Lower bounds from smaller clusters, for charges (−2, −2, −2, +3, +3) of masses (2, 2, 2, 1, 1) in a plane

Five point charges move in a continuous plane, with H = Σ pᵢ²/2mᵢ + Σᵢ<ⱼ qᵢqⱼ/rᵢⱼ and ħ = 1. Particles 1 to 5 have charges −2, −2, −2, +3, +3 and masses 2, 2, 2, 1, 1. E is the bottom of the spectrum, at zero total momentum. No exclusion principle is imposed, as if identical particles were bosons or all had different internal states. Labels such as 14 name groups of particles. Bound E by splitting H.

Bounds are rounded outwards (lower ones down, upper ones up). Gaps, and percentages of them, come from the printed numbers.

If H is split into pieces, E is at least the sum of their ground energies. An attraction −g/r with kinetic energy νk²/2, where the momentum k is conjugate to the separation, has the ground energy −2g²/ν. An isolated pair has ν = 1/mᵢ + 1/mⱼ:
attracting pairs | g | ν | energy alone
14, 15, 24, 25, 34, 35 | 6 | 1.5 | −48

Drop the repulsions (12, 13, 23, 45) and divide each particle's kinetic energy equally among its attractions. Rounded down, the pairs get ν₁₄ = ν₁₅ = ν₂₄ = ν₂₅ = ν₃₄ = ν₃₅ = 7/12, so E ≥ −2[6 × 36/(7/12)] ≥ −740.58. Tuning the shares was found to gain under 1%.

At zero total momentum p₁ can be eliminated, and any combination Σcₙpₙ with cⱼ − cᵢ = 1 (and c₁ = 0) is conjugate to the separation of i and j. A semidefinite program picks
k₁₄ = 0.523p₂ + 0.523p₃ + p₄ + 0.396p₅, ν₁₄ = 0.911
k₁₅ = 0.523p₂ + 0.523p₃ + 0.396p₄ + p₅, ν₁₅ = 0.911
k₂₄ = −0.523p₂ + 0.477p₄ − 0.128p₅, ν₂₄ = 0.911
k₂₅ = −0.523p₂ − 0.128p₄ + 0.477p₅, ν₂₅ = 0.911
k₃₄ = −0.523p₃ + 0.477p₄ − 0.128p₅, ν₃₄ = 0.911
k₃₅ = −0.523p₃ − 0.128p₄ + 0.477p₅, ν₃₅ = 0.911
To three decimals, Σνk² is 0.997p₂² + 0.997p₃² + 1.498p₄² + 1.498p₅² + 0.997p₂·p₃ + 0.998p₂·p₄ + 0.998p₂·p₅ + 0.998p₃·p₄ + 0.998p₃·p₅ + 0.998p₄·p₅, and twice the kinetic energy is p₂² + p₃² + 1.5p₄² + 1.5p₅² + p₂·p₃ + p₂·p₄ + p₂·p₅ + p₃·p₄ + p₃·p₅ + p₄·p₅. Unrounded, the latter minus the former is positive semidefinite. So E ≥ −2[6 × 36/0.911] ≥ −474.21.

A triple can also keep part of a repulsion. Each takes a positive part of the kinetic form, which fixes its three ν (rounded here, with their shares of the isolated values; the rest of each is spent in triples that lack that pair). Its energy is at least inf (hφ)/φ for its Hamiltonian h and any φ > 0 (Barta). Here log φ is a polynomial of 255 terms in compactified distances, and Bernstein expansions verify the infimum. With optimized shares:
145 (and likewise 245, 345): potential −2.46/r₁₄ − 2.46/r₁₅ + 3/r₄₅, with ν₁₄ = 0.4895 (33%), ν₁₅ = 0.4895 (33%), ν₄₅ = 0.0786 (3.9%). Its pair 14 alone would have −24.73, and the triple is above −26.961.
124 (and likewise 125, 134, 135, 234, 235): potential −1.77/r₁₄ − 1.77/r₂₄ + 2/r₁₂, with ν₁₄ = 0.3744 (25%), ν₂₄ = 0.3744 (25%), ν₁₂ = 0.0442 (4.4%). Its pair 14 alone would have −16.74, and the triple is above −19.397.
So E ≥ −3 × 26.961 − 6 × 19.397 ≥ −197.27.

From above, 300 correlated Gaussians give E ≤ −139.98, in ball arithmetic. Relative to that energy:
pieces | E ≥ | gap | seconds
pairs, equal shares | −740.58 | 429% | –
pairs, mixed momenta | −474.21 | 239% | 0.03
triples | −197.27 | 41% | 80
Thus −197.27 ≤ E ≤ −139.98, from the row for triples. Triples close 83% of the gap that pairs leave.

The rest is uncertified. The triples' own trial energies add up to −195.55, so up to about 3.0% of their gap comes from bounding them, and the rest from the splitting. With the repulsions dropped, the best triples would give about −453. In the Gaussian state the repulsion is 95.2 (12, 13, 23) and 66.2 (45), or 48% of the pairs' gap of 334.23. Each triple's mean in that state exceeds its bound. The last column is the loss, relative to |E|, of the best splitting without that triple and its copies.
triple | mean | excess, over all copies | loss without it
145 (×3) | −20.001 | 20.880 | 51%
124 (×6) | −13.330 | 36.402 | 87%

The relaxations' optimal ⟨1/r⟩, beside the Gaussian state's:
pairs | coupling | pairs' optimum | triples' optimum | Gaussians
12, 13, 23 | +4 | dropped | 6.2 | 7.93
14, 15, 24, 25, 34, 35 | −6 | 26.3 | 14 | 12.3
45 | +9 | dropped | 5.7 | 7.36